⁴³Sc in the f7/2–p3/2–p1/2–f5/2 shell model with a quadrupole force

⁴³Sc is modelled as one proton and two neutrons outside an inert ⁴⁰Ca core, in the finite basis of the orbits 0f7/2, 1p3/2, 1p1/2 and 0f5/2 at ε = 0, 2.1, 4 and 6.5 MeV. They interact only through the force −0.12 MeV·(r₁r₂/b²)² P₂(cos θ₁₂) between distinct nucleons, for oscillator orbitals of length b. Bound the ground-state energy E, the lowest of 472 levels.

After allowing for any numerical error, bounds are rounded outwards (lower ones down, upper ones up). Gaps come from the printed numbers.

Some diagonal elements of the interaction V, in MeV:
f7/2–f7/2, J = 0…7: −0.58, −0.47, −0.27, −0.03, 0.19, 0.30, 0.19, −0.27
f7/2–p3/2, J = 2…5: −0.33, 0.05, 0.49, −0.59 (T = 0) and −0.36, 0.18, 0.12, 0.27 (T = 1)
p3/2–p3/2, J = 0…3: −0.49, −0.10, 0.29, −0.10
Between J = 0 pairs in f7/2, p3/2, p1/2, f5/2, V ≈ [−0.58, −0.61, 0, −0.08; −0.61, −0.49, −0.69, −0.12; 0, −0.69, 0, −0.58; −0.08, −0.12, −0.58, −0.56].

Average over all determinants of protons (f7/2)¹, neutrons (f7/2)². Pair counts times means of the unrounded V, isospin 0 then 1, are (9/8)·(−0.064) + 1.875·0.083 for f7/2–f7/2. With Σε = 0, this centroid gives E ≤ 0.09.

H is the sum over 3 pairs of V + (ε₁ + ε₂)/2, whose lowest eigenvalues, with their (J, T), are at least −0.747 (0, 1), −0.605 (1, 0), −0.419 (2, 1) and −0.271 (7, 0). So E ≥ 3·(−0.747) ≥ −2.25.

Minimizing ⟨H⟩ over two-body density matrices that obey necessary conditions gives a lower bound. Coupled to good angular momentum, the matrix has 195 entries, with ⟨T²⟩ ≥ 3/4. D, Q and G require ⟨O†O⟩ ≥ 0 for O = aa, a†a† and a†a, and T1 and T2 require ⟨O†O + OO†⟩ ≥ 0 for a†a†a† and a†a†a, in blocks labelled by the rank and isospin of O. Where a row's optimum clearly violates a block not yet imposed, one is named.
conditions | blocks, largest size | E ≥ | gap | violated eigenvalue | time
D | 14, 8 | −2.24 | 69% | G(1, 0): −0.17 | 60 ms
DQ | 28, 8 | −2.24 | 69% | G(1, 0): −0.17 | 0.1 s
DG | 30, 13 | −1.60 | 22% | T2(9/2, 1/2): −0.017 | 0.2 s
DQG | 44, 13 | −1.60 | 22% | T2(9/2, 1/2): −0.017 | 0.3 s
+T1 | 63, 61 | −1.60 | 22% | T2(9/2, 1/2): −0.017 | 2 s
+T2 | 84, 183 | −1.57 | 20% | – | 40 s
From above, Hartree–Fock (0.2 s) gives −0.80 and diagonalization (472 states, 20 ms) gives −1.29. So −1.57 ≤ E ≤ −1.29 MeV, with the lower bound from the +T2 row, whose own certificate isn't printed. Gaps to that upper bound are shares of 1.38 MeV, the trial state's gain below the centroid.

In the trial state, the DQG certificate's squares make up its gap of 0.31 MeV (G 83%, D 17%). Of its 16 G blocks, these matter most. Listed, from unrounded values, are the lowest eigenvalue at the DQ optimum, the MeV lost if the block is dropped, and its squares' value in the trial state.
block | eigenvalue | loss | value
(3, 0) | −0.17 | 0.038 | 0.20
(1, 0) | −0.17 | 0.0090 | 0.02
(2, 0) | −0.05 | 0.0081 | 0.03

The orbits' occupations (uncertified), and the number of pairs in the fullest J = 0 isotriplet, with I the total spin:
optimum | f7/2 | p3/2 | p1/2 | f5/2 | pairs | ⟨I²⟩
DQ | 2.79 | 0.21 | 0.005 | 0.001 | 3.00 | −44.7
DQG | 2.84 | 0.15 | 0.003 | <0.001 | 1.52 | 5.3
+T1 | 2.84 | 0.15 | 0.003 | <0.001 | 1.52 | 5.3
+T2 | 2.84 | 0.15 | 0.003 | <0.001 | 1.46 | 3.3
Hartree–Fock | 3.00 | 0 | 0 | 0 | 0.38 | 22.8
diagonalization | 2.88 | 0.12 | 0.002 | 0.001 | 0.79 | 15.8

With ⟨H⟩ ≤ −1.29 added, the last rung proves that the lowest state has, on average, 2.42 to 3.00 nucleons in f7/2, 0.00 to 0.57 in p3/2, 0.00 to 0.09 in p1/2 and 0.00 to 0.06 in f5/2.